Second-order perturbation theory made rigorous: a lower bound on the ²P energy of V²⁰⁺

In V²⁰⁺, N = 3 electrons move around a fixed nucleus of charge Z = 23. In atomic units their nonrelativistic Hamiltonian is H = Σ h_i + Σ 1/r_ij, with h = −½∇² − Z/r and the second sum over the 3 pairs. We bound E, the lowest energy with total spin S = 1/2, orbital angular momentum L = 1 and even parity, in the continuum and not just in a basis set. H conserves those and the z components of S and L, so we fix them all. States and levels of H always mean those of this sector. Working is shown rounded, but the final bounds have been verified in interval arithmetic from the exact integrals. Bounds on E are rounded outwards, and the windows between them come from the printed numbers. Some other working uses unrounded values, so its last digits may not match, and a number printed as zero may only be small.

Shells and pairs
The levels of h are −Z²/2n², which is −264.5 for the K shell (1s) and −66.125 for the L shell (2s and 2p). Call everything orthogonal to them external, or X. There h ≥ −Z²/18 = −29.39. With two K electrons, the remaining one would need l = 1, which has odd parity. The lowest occupation of the shells is KL², with a one-electron energy of −(3/4)Z² = −396.75. Its only ²P term comes from the configuration 1s 2p². Call it Φ. Here are the hydrogenic pair states ψ, with the mean number of pairs that Φ has in each. The last column is the squared norm of the part of ψ/r₁₂ in which both electrons are external.
pair | number | ⟨r₁₂⟩ | ⟨1/r₁₂⟩ | both external
1s2s ¹S | 0 | 0.2683 | 5.332 | –
1s2s ³S | 0 | 0.2722 | 4.322 | –
1s2p ¹P° | 3/2 | 0.2221 | 5.977 | 9.99
1s2p ³P° | 1/2 | 0.2340 | 5.192 | 2.32
2p² ³P | 1 | 0.3139 | 3.773 | 1.91

The upper bound
Summed over the pairs, the repulsion is (3/2)·5.977 + (1/2)·5.192 + 3.773 = 15.33, so the hydrogenic state has the energy −381.42. With Z − q in place of Z in its orbitals, it has −(3/4)(Z² − q²) + 0.6667(Z − q). That is least at q = 0.444, and gives E ≤ −381.56. Hydrogenic orbitals with the separate charges 23 for 1s and 21.7 for 2p give E ≤ −381.85.

Floors under the other states
Bazley's inequality says that 1/r₁₂ ≥ Π(Π r₁₂ Π)⁻¹Π for any projector Π on pair states. For each pair we may choose Π according to where the other electrons are, since that commutes with everything that acts on the pair. Take Π to project on the KL or LL pair states, whichever makes the number of K electrons 1, and Π = 0 if neither does. The resulting Hamiltonian conserves the occupation of the shells. With one K electron, each pair within the K and L shells keeps a repulsion of 1/⟨r₁₂⟩. All other pairs keep nothing.

Each other occupation that occurs in the sector has a floor under its energy.
occupation | one-electron energy ≥ | lowest term | repulsion kept | floor
KLX | −360.01 | 1s 2s ³S | 3.67 | −356.34
KX² | −323.28 | – | 0 | −323.28
L³ | −198.38 | – | 0 | −198.38
L²X | −161.64 | – | 0 | −161.64
LX² | −124.90 | – | 0 | −124.90
The only remaining occupation that symmetry doesn't rule out is X³, with a floor of −88.17.
Φ itself keeps a repulsion of 12.08, for an energy of −384.67. So far, then, E ≥ −384.68.

Treating Φ exactly
We needn't give up any repulsion in Φ. Let μ = ⟨Φ|H|Φ⟩ = −381.42, and let R = (H − μ)Φ be the residual. Divide the states orthogonal to Φ into parts, such that H is at least the operator that equals μ + g_c on part c, and let w_c be the squared norm of R in that part. For a state aΦ + Σ χ_c, completing the square in each χ_c gives
⟨H − μ + x⟩ ≥ x|a|² + Σ [2 Re(a⟨χ_c|R⟩) + (x + g_c)|χ_c|²] ≥ [x − Σ w_c/(x + g_c)]|a|².
So E ≥ μ − x whenever every x + g_c is positive and x ≥ Σ w_c/(x + g_c). This is the Feshbach–Schur, or Löwdin, bound. Each gap g_c is a floor less μ.

Since Φ is an eigenstate of Σ h_i, R is just the part of (Σ 1/r_ij)Φ that is orthogonal to Φ. Its weight in LX² is (3/2)·9.99 + (1/2)·2.32 = 16.1. Its weight in KLX can be estimated from the spherical mean Y(r) of the potential that an outer electron feels from the others. The external part of Y times its orbital has a squared norm of ⟨Y²⟩ less the part within K and L, which is 108.0 − 95.30 = 12.7 for 2p. That adds up to 25.5 over the outer electrons, and with exchange and the other moves it is 30.9. Its whole squared norm is the variance σ² = 51.3, and the lowest gap is g = 25.07. Temple's inequality would give x = σ²/g = 2.05. Our inequality with a single part needs x(x + 25.07) = 51.3, or x = 1.90. But not all of R lies at the lowest floor. With one part for each occupation, x = 1.28:
part | weight w | gap g | w/(x + g)
KLX | 30.9 | 25.07 | 1.17
KX² | 1.91 | 58.14 | 0.03
L³ | 0.00974 | 183.0 | 0.00
L²X | 2.32 | 219.8 | 0.01
LX² | 16.1 | 256.5 | 0.06

Step 1
We can divide a part further by the hydrogenic shell n of its external electrons, counting the continuum as n = ∞. Beyond shell n, each has h ≥ −Z²/2(n + 1)². At each step we try separating the next shell wherever we can, as far as n = 4 for one external electron and n = 3 for two.

The Hamiltonian H′ behind the floors discards D = H − H′ ≥ 0, whose mean in Φ is Δ = 15.33 − 12.08 = 3.26. With P = |Φ⟩⟨Φ|, our bound amounts to dropping (1 − P)D(1 − P). If we drop (1 − τP)D(1 − τP) instead, R is multiplied by τ, and Φ loses (1 − τ)²Δ. Writing s = Σ w_c/(x + g_c), the condition becomes x ≥ (1 − τ)²Δ + τ²s, which at the best τ is x ≥ sΔ/(s + Δ).

try | x falls by
separate n = 3 in KLX | 0.28
separate n = 3 in KX² | 0.01
separate n = 3 in L²X | 0.00
separate n = 3 in LX² | 0.01
use the discarded repulsion | 0.35
So we use the discarded repulsion. Then x = 0.93, with s = 1.30.

Step 2
try | x falls by
separate n = 3 in KLX | 0.16
separate n = 3 in KX² | 0.00
separate n = 3 in L²X | 0.00
separate n = 3 in LX² | 0.00
So we separate n = 3 in KLX. Then x = 0.77, with:
part | weight w | gap g | w/(x + g)
KLX with n = 3 for X | 8.04 | 25.07 | 0.31
KLX with n ≥ 4 for X | 22.9 | 37.93 | 0.59

Step 3
The floors don't need any repulsion in Φ. So where Π would put a pair's electron back in the L shell to make KL², we can instead project on pairs with that electron in shell n = 3. The largest eigenvalue of r₁₂ is under 13.62/Z with a K partner and 16.81/Z with an L partner, so that shell's floor in KLX rises by 23(1/13.62 + 1/16.81) = 3.06. But Φ then keeps no repulsion, so Δ grows to 15.33.

try | x falls by
separate n = 4 in KLX | 0.04
separate n = 3 in KX² | 0.00
separate n = 3 in L²X | 0.00
separate n = 3 in LX² | 0.00
let the n = 3 electron of KLX feel the repulsion | −0.14
So we separate n = 4 in KLX. Then x = 0.73, with:
part | weight w | gap g | w/(x + g)
KLX with n = 4 for X | 2.41 | 37.93 | 0.06
KLX with n ≥ 5 for X | 20.5 | 43.88 | 0.46

Step 4
try | x falls by
separate n = 3 in KX² | 0.00
separate n = 3 in L²X | 0.00
separate n = 3 in LX² | 0.00
let the n = 3 electron of KLX feel the repulsion | −0.12
We keep a try only if it lowers x by at least 0.02, before rounding. Here none does, so we stop.

The proof
Take x = 0.73. The lowest gap of any state is 25.07, so every x + g_c is positive, and Σ w_c/(x + g_c) = 8.0379/25.805 + 2.4093/38.662 + 20.491/44.613 + 1.9082/58.867 + 0.0097395/183.77 + 2.3218/220.51 + 16.144/257.24 = 0.939. With Δ = 3.258, that makes sΔ/(s + Δ) = 0.729 ≤ x. So E ≥ μ − 0.73, with μ ≥ −381.42.

Result
−382.15 ≤ E ≤ −381.85. The window of 0.30 is 2.0% of the hydrogenic state's repulsion, where Bazley's inequality alone left 2.83. For comparison, we try the hydrogenic states of two other terms, each at its best q. Both come out below our window, and the higher is 1s 2p² ⁴P. It has a repulsion of 0.6155Z, so with q = 0.410 its energy is at most −382.71. That proves that the lowest ²P state lies at least 0.56 above the lowest ⁴P state.